Particular solutions in a convex pentagon

The vertices are A(0, 0), B(4, 0), C(3, 2), D(1, 2) and E(0, 1), anticlockwise. Enclose the lowest eigenvalues of the continuum −∇² with hard walls.

Bounds are rounded outwards (lower ones down, upper ones up), and the relative error ε is rounded up.

In polar coordinates about a corner, with θ = 0 on the next side and continuous across the polygon, write [ν] = J_ν(1.86r) sin νθ. If ν is a multiple of 180°/angle, this vanishes on both adjacent sides. The sum u of the terms below solves −∇²u = 1.86²u exactly, and is fitted to be small on the walls. Every fit starts from an accurate finite-element estimate of the level.

corner | angle | terms | r, θ at (1.8, 1) | value there
A | 90° | −2.5[2] − 4.42[4] | 2.059, 29.1° | −1.8682
B | 63.43° | 2.47[2.838] − 4.43[5.675] | 2.417, 39.0° | 1.2901
C | 116.57° | 1.09[1.544] + 0.41[3.088] − 2.44[4.633] | 1.562, 39.8° | 0.5806
D | 135° | 0.87[4/3] − 1.41[8/3] + 2.45[4] + 2.9[16/3] | 1.281, 83.7° | 0.6530
E | 135° | 0.83[4/3] − 0.26[8/3] + 0.43[4] + 0.03[16/3] | 1.800, 90.0° | 0.3465

side | u at its midpoint, corner by corner | proved bound on its size along the side
AB | 0.560 − 0.440 − 0.111 = 0.009 | 0.023
BC | −0.438 + 0.648 − 0.212 = −0.002 | 0.021
CD | 0.1049 − 0.3249 + 0.2234 = 0.0034 | 0.016
DE | −0.1997 + 0.6761 − 0.4722 = 0.0042 | 0.016
EA | 0.7699 − 0.9754 + 0.2113 = 0.0058 | 0.011

On the disc of radius 1 about (1.8, 1), the angular mean of u is 1.002 J₀(1.86r), whose square integrates to 1.002²π×1²(J₀² + J₁²), with J₀ = 0.305 and J₁ = 0.582 at the rim. So ‖u‖ ≥ 1.16. Then ε = (wall maximum)√area/‖u‖ ≤ 0.023√6.5/1.16 ≤ 0.051, and Moler–Payne puts a level between 1.86²/(1 ± ε), in [3.29, 3.65]. It is λ₁, since finite elements prove λ₂ ≥ 6.31. Longer sums, with the wavenumber refitted, give:

terms | relative error ε | lower | upper | time
16 | 0.022 | 3.41 | 3.57 | 0.2 s
24 | 0.00051 | 3.4854 | 3.4891 | 0.2 s
32 | 3.8×10⁻⁵ | 3.48713 | 3.48741 | 0.3 s
40 | 3.3×10⁻⁶ | 3.487258 | 3.487282 | 0.3 s
48 | 2.7×10⁻⁷ | 3.4872695 | 3.4872715 | 0.4 s

With one corner left out and all 32 terms placed at the others, ε is 0.019 without D (ν = 4/3), 0.0093 without E (ν = 4/3), 0.0088 without C (ν = 1.544), 0.00031 without B (ν = 2.838) and 0.00025 without A (ν = 2).

Higher levels are enclosed in the same way, and numbered by finite-element bounds on their neighbours.

level | the one before ≤ | the next ≥ | ε, 48 terms | enclosure
2 | 3.49 | 10.0 | 1.9×10⁻⁶ | 6.361628 to 6.361653
3 | 6.37 | 11.4 | 3.8×10⁻⁶ | 10.182335 to 10.182413
4 | 10.2 | 13.5 | 4.4×10⁻⁶ | 11.59652 to 11.59663